Eleven strictly correlated electrons in a dome-shaped cloud with a dome-shaped core

In continuous three-dimensional space, eleven electrons have a density ρ that is the sum of a part ∝ (1 − r²/4)² for r < 2, holding 4, and a part ∝ (1 − r²/100) for r < 10, holding 7. Pairs at distance d repel with w = exp(−d/2)/d. V is the least mean repulsion of any plan, a joint distribution of the 11 positions with density ρ.

Bounds on V are rounded outwards (lower ones down, upper ones up), and percentages come from the printed numbers unless stated otherwise.

A first bound uses only ∫r²ρ = 4·(4/3) + 7·(300/7) = 916/3. As Σ_{i<j} d² = 11Σ|r_i|² − |Σr_i|², the mean d² of the 55 pairs is at most (1/5)·(916/3) ≈ 61.1, and since w is falling and convex in d², V is at least 55 times w at that d²: V ≥ 0.14.

Upper bounds. The mean number N(r) within r is 1, 2, … at r = 0.824, 1.10, 1.36, 1.76, 3.98, 5.14, 6.03, 6.82, 7.58, 8.42. Cut ρ into 2200 thin shells of equal weight, deal them into 200 equally likely configurations, optimize each one's angles and rotate it at random. Placing electrons at N(r) = t, 1 + t, 2 + t, … for 0 < t < 1 gives V ≤ 2.0160, the zigzag t, 2 − t, 2 + t, 4 − t, 4 + t, … gives 1.9749, and annealing the deal gives 1.9659 (15 s).

Lower bounds. Suppose w ≥ g = u(r) + u(r′) + Σ_{l≤L} K_l(r, r′) P_l(cos θ) at all radii and mutual angles θ, where each kernel K_l is positive semidefinite. Summed over all pairs and self-pairs, its term is a sum of squared multipole moments, which average at least those of ρ (zero for l > 0). So V ≥ 10∫ρu + ½∬ρρK₀ − ½Σ∫ρK_l(r, r). A semidefinite program finds g in 20 radial splines, and interval arithmetic checks it everywhere, lowering it slightly where needed. Gaps to the best plan are relative to its repulsion:
L | unknowns | V ≥ | gap | time | g at r = r′ = 4.6
0 | 210 | 1.2875 | 35% | 5 s | 0.00109
1 | 420 | 1.9246 | 2.1% | 9 s | 0.00535 + 0.00691 cos θ
2 | 630 | 1.9575 | 0.43% | 14 s | 0.00778 + 0.01084 cos θ + 0.00384 P₂
3 | 840 | 1.9601 | 0.30% | 17 s | 0.00878 + 0.01280 cos θ + 0.00584 P₂ + 0.00109 P₃
4 | 1050 | no gain | 0.30% | 20 s | 0.00874 + 0.01269 cos θ + 0.00580 P₂ + 0.00107 P₃ + 0.00003 P₄

So 1.9601 ≤ V ≤ 1.9659. What follows is uncertified. In the best plan, multipole fluctuations account for 6% of the unrounded gap (l = 0), 5% (l = 1), 9% (l = 2) and 4% (l = 3). The rest is any other l, w − g on the plan's pairs, and discretization.

The bound's derivative approximates the Kantorovich potential v = δV/δρ; a trap −v would balance the repulsion. The last three columns are averages over the best plan, for an electron at r and for the count within r:
r | N(r) | ρ | v − v(9.3) | outward force | distance to nearest neighbour | count's variance
0.46 | 0.20 | 0.47 | 1.55 | 0.58 | 1.4 | 0.16
0.68 | 0.60 | 0.41 | 1.40 | 0.71 | 1.5 | 0.24
1 | 1.61 | 0.30 | 1.17 | 0.72 | 1.4 | 0.24
1.3 | 2.78 | 0.18 | 0.962 | 0.64 | 1.6 | 0.50
1.7 | 3.92 | 0.044 | 0.730 | 0.51 | 1.7 | 0.10
3.9 | 4.94 | 0.0035 | 0.164 | 0.11 | 3.7 | 0.06
5.2 | 6.06 | 0.0030 | 0.0715 | 0.046 | 4.7 | 0.52
6.1 | 7.09 | 0.0026 | 0.0401 | 0.026 | 5.3 | 1.17
7 | 8.24 | 0.0021 | 0.0214 | 0.016 | 6.2 | 0.23
7.8 | 9.27 | 0.0016 | 0.0109 | 0.010 | 6.6 | 0.66
8.8 | 10.38 | 0.00094 | 0.00278 | 0.0064 | 7.6 | 0.24
9.3 | 10.77 | 0.00056 | 0 | 0.0051 | 8.1 | 0.18

How closely the rounded series for g follow w at r = r′ = 4.6:
θ | w | L = 1 | L = 2 | L = 4
15° | 0.45683 | 0.01202 | 0.02170 | 0.02710
30° | 0.12769 | 0.01133 | 0.01957 | 0.02370
45° | 0.04885 | 0.01024 | 0.01641 | 0.01896
60° | 0.02180 | 0.00881 | 0.01272 | 0.01388
75° | 0.01085 | 0.00714 | 0.00905 | 0.00934
90° | 0.00594 | 0.00535 | 0.00586 | 0.00585
105° | 0.00356 | 0.00356 | 0.00344 | 0.00351
120° | 0.00234 | 0.00190 | 0.00188 | 0.00213
150° | 0.00132 | −0.00063 | 0.00079 | 0.00103
180° | 0.00109 | −0.00156 | 0.00078 | 0.00081

Each program's dual is a relaxed pair distribution. In any plan 11 + 2⟨Σ_{i<j} P_l(cos θ)⟩ is a mean square, but these distributions need to keep it nonnegative only for l ≤ L:
l | L = 1 | L = 2 | L = 4 | plan
1 | 0.3 | 0.6 | 0.4 | 0.4
2 | −38 | 0.5 | 0.2 | 0.7
3 | 25 | −18 | 6 | 5
4 | 40 | 44 | 31 | 26
5 | −3 | −7 | 10 | 9
6 | −5 | 29 | 14 | 14

Some of the plan's configurations, as radii and angles from the outermost, with their repulsion before rounding:
7.5 at 0°, 7.5 at 81°, 6.8 at 78°, 6.7 at 127°, 6.5 at 137°, 6.4 at 78°, 1.8 at 137°, 1.8 at 66°, 1.6 at 51°, 1.0 at 123°, 0.36 at 66°: repulsion 1.96
9.0 at 0°, 7.9 at 145°, 7.4 at 85°, 6.2 at 70°, 5.9 at 82°, 4.9 at 138°, 2.7 at 50°, 1.5 at 135°, 1.3 at 104°, 1.0 at 37°, 0.53 at 101°: repulsion 1.96
9.2 at 0°, 8.3 at 137°, 7.3 at 105°, 6.2 at 69°, 5.1 at 144°, 4.7 at 76°, 3.1 at 57°, 1.4 at 131°, 1.1 at 107°, 1.0 at 30°, 0.64 at 98°: repulsion 1.98
9.4 at 0°, 8.2 at 128°, 7.6 at 116°, 5.8 at 68°, 5.1 at 146°, 4.4 at 69°, 3.5 at 60°, 1.4 at 122°, 1.1 at 113°, 0.96 at 23°, 0.72 at 100°: repulsion 1.97
8.8 at 0°, 8.7 at 139°, 7.2 at 69°, 5.7 at 87°, 5.6 at 87°, 4.1 at 153°, 3.6 at 63°, 1.3 at 125°, 1.2 at 23°, 0.82 at 99°, 0.79 at 100°: repulsion 1.97